Boundary terms in a cluster bound for the Hubbard model on the ruby lattice at n = 4/3

Spin-½ electrons move on an infinite two-dimensional lattice with sites A, B, C, D, E and F in each cell. Each cell's bonds, with the far end's cell offset in brackets, are of two types:
  α: A–B, A–F, B–C, C–D, D–E, E–F
  β: A–C(1,0), F–D(1,0), A–E(0,1), B–D(0,1), E–C(1,−1), F–B(1,−1)
Each site has four bonds.

  H = −Σ_bonds t T_ij + Σ_sites U d_i,

with T_ij = Σ_σ (c†_iσ c_jσ + h.c.), n_i = n_i↑ + n_i↓ and d_i = n_i↑ n_i↓. Here t = 1 and U = 1. There are n = 4/3 electrons per site, or 8 per cell, and e is the ground-state energy per site.

Take the cluster A00 B00 D01 E01 C10, with sites numbered 1 to 5 in that order. Sites are named by position, so B10 is site B of cell (1,0). Which equalities between the means of equivalent operators raise its lower bound on e most, starting from equal weights?

Bounds are rounded outwards (lower ones down, upper ones up). Gaps and percentages come from the printed numbers.

Averaging a ground state over the lattice's symmetries keeps its energy and gives equivalent terms equal means. All sites are equivalent. So if a cluster operator h has the same total coefficient, for each type of term, as one cell of H − μ Σ n_i, then 6e − 8μ = ⟨h⟩, which is at least the lowest level λ of h over all sectors of particle number and Sᶻ. Each bound has its own best μ, and a cluster's means refer to a mixture of the lowest states of h with the right density. The cluster has the bonds α 12 34, β 14 15 23 45. Equal weights give
  h = −3(T_12 + T_34) − 1.5(T_14 + T_15 + T_23 + T_45) + 1.2(d_1 + d_2 + d_3 + d_4 + d_5) − μ[1.2(n_1 + n_2 + n_3 + n_4 + n_5)],
and e ≥ −1.6230 at μ ≈ 2.73. The largest sector has 100 states. Some of the means that should agree are (uncertified)
  d_1 0.355, d_2 0.434, d_5 0.576;
  T_14 0.418, T_15 0.715, T_23 0.700;
  n_1 1.222, n_2 1.338, n_5 1.547.

Upper bounds come from trial states. Uncorrelated sites, filled at random so as to minimize just the on-site terms, have energy 1/3. A Hartree–Fock state with no appreciable local spins and about equal densities on all sites gives e ≤ −1.0784. Separate strips holding 11/12 of the bonds, in matrix-product states of bond dimension 50, give e ≤ −0.9303. A gap is the distance from a lower bound to −1.0784, relative to the energy 1/3 + 1.0784 ≈ 1.4117 gained over the uncorrelated sites.

If operators O₁ and O₂ are equivalent in the lattice, a multiple of O₁ − O₂ may be added to h, and the best one forces ⟨O₁⟩ = ⟨O₂⟩. Below, operators are averaged over the permutations generated by (1 4)(2 3). We write S_i for the spin at i, X_ij = Σ_σ (c†_iσ c_jσ + h.c.) n_i,−σ, Y_ij = Σ_σ (c†_iσ c_jσ + h.c.)(n_i,−σ − n_j,−σ)² and S_ij = ½ c†_i σ c_j + h.c. (σ being the Pauli matrices). For the five types of operator whose means disagree most, among simple ones on up to three orbitals, imposing just the most violated relation gives
  X_51 − X_14, with mean 0.363: e ≥ −1.5915;
  n_1 n_5 − n_1 n_4, with mean 0.350: e ≥ −1.6044;
  n_1 T_45 − n_5 T_14, with mean 0.332: e ≥ −1.6152;
  n_5 − n_1, with mean 0.325: e ≥ −1.5961;
  T_15 − T_14, with mean 0.297: e ≥ −1.6009.
Each step below makes such trials and keeps the best, reoptimizing all coefficients. An arrow is a translation, and ~ another symmetry.
step | O₁ | O₂ | their sites | ⟨O₁⟩, ⟨O₂⟩ before | both after | lower bound | its rise as a share of the starting gap
1 | X_51 | X_14 | C10 A00 ~ A00 E01 | 0.608, 0.245 | 0.421 | −1.5915 | 5.8%
2 | n_1 d_5 | n_1 d_4 | A00 C10 ~ A00 E01 | 0.686, 0.432 | 0.504 | −1.5724 | 3.5%
3 | n_2 T_34 | n_1 T_34 | B00 D01 E01 ~ A00 D01 E01 | 1.925, 1.795 | 1.867 | −1.5678 | 0.8%
4 | S_1·S_45 | S_5·S_14 | A00 E01 C10 ~ C10 A00 E01 | −0.064, −0.125 | −0.084 | −1.5648 | 0.6%
5 | Y_15 | Y_23 | A00 C10 ~ B00 D01 | 0.326, 0.300 | 0.314 | −1.5640 | 0.1%
6 | X_21 | X_12 | B00 A00 ~ A00 B00 | 0.904, 0.892 | 0.897 | −1.5638 | 0.04%
7 | n_1 n_5 | n_2 n_3 | A00 C10 ~ B00 D01 | 1.731, 1.711 | 1.723 | −1.5637 | 0.02%

At step 2 the largest mismatch, 0.340 between n_2 n_3 and n_1 n_4, would have gained 0.0070, against 0.0191 for the one kept. Steps 1, 2, 3, 4, 5, 6 and 7 bring in operators that h did not contain. Rounded to three decimals, the final certificate, at μ = 2.048, adds to h
  1.364(X_51 − X_14) + 0.208(n_1 d_5 − n_1 d_4) + 0.328(n_2 T_34 − n_1 T_34) + 0.585(S_1·S_45 − S_5·S_14) + 0.364(Y_15 − Y_23) + 0.298(X_21 − X_12) + 0.084(n_1 n_5 − n_2 n_3).
With 0, 1, 2, … electrons the lowest levels are about 0.00, −7.44, −15.11, −18.82, −21.94, −24.31, −25.766, −25.766, −25.765, −22.44, −18.58. The proved minimum gives e ≥ [−25.7658 + 2.048 × 8]/6 ≥ −1.5637.

Optimizing the weights of H's terms imposes 6 relations and gives −1.5644. Whole families, with P_ij = c†_i↑ c†_i↓ c_j↓ c_j↑ + h.c. and R_kij = c†_k↑ c†_k↓ (c_i↓ c_j↑ + c_j↓ c_i↑) + h.c., add to that:
family | more relations | lower bound | share of that gap closed
+ X_ij | 5 | −1.5630 | 0.3%
+ S_k·S_ij | 4 | −1.5632 | 0.2%
+ n_k T_ij | 4 | −1.5633 | 0.2%
+ d_k T_ij | 4 | −1.5633 | 0.2%
+ Y_ij | 2 | −1.5636 | 0.2%
+ d_i d_j | 2 | −1.5636 | 0.2%
+ R_kij | 4 | −1.5636 | 0.2%
+ n_i d_j | 5 | −1.5637 | 0.1%
+ d_k S_i·S_j | 4 | −1.5638 | 0.1%
+ S_i·S_j | 2 | −1.5639 | 0.1%
+ n_i n_j | 2 | −1.5640 | 0.1%
+ the families on up to two orbitals together | 20 | −1.5630 | 0.3%
+ the families on up to three orbitals together | 45 | −1.5630 | 0.3%
The first eight families' largest mismatches at the optimized weights are X_51 0.485 against X_23 0.448; S_5·S_14 −0.065 against S_1·S_45 −0.098; n_1 T_45 0.793 against n_5 T_14 0.751; d_1 T_45 0.217 against d_5 T_14 0.180; Y_14 0.318 against Y_15 0.289; d_1 d_4 0.156 against d_1 d_5 0.145; R_145 0.113 against R_514 0.087; n_1 d_4 0.531 against n_1 d_5 0.517.
The families P_ij, n_k S_i·S_j and n_k n_i n_j, with seven relations in all, gain next to nothing alone and have no row. The last row took 0.3 s from a warm start, and the seven chosen relations reach 99% of its gain over their starting point.

The gap 0.4846 of the best bound splits among the terms of H by the difference of their uncertified means:
term | coefficient per site | mean in the bound | in the best trial state | part of the gap
d_i | 1 | 0.43005 | 0.44444 | 0.0144
T_ij on α bonds | −1 | 1.32817 | 0.89281 | 0.4354
T_ij on β bonds | −1 | 0.66480 | 0.63005 | 0.0348

Result: −1.5630 ≤ e ≤ −1.0784, a gap of 34%. The lower bound comes from adding the family X_ij, by a separate certificate that is not shown.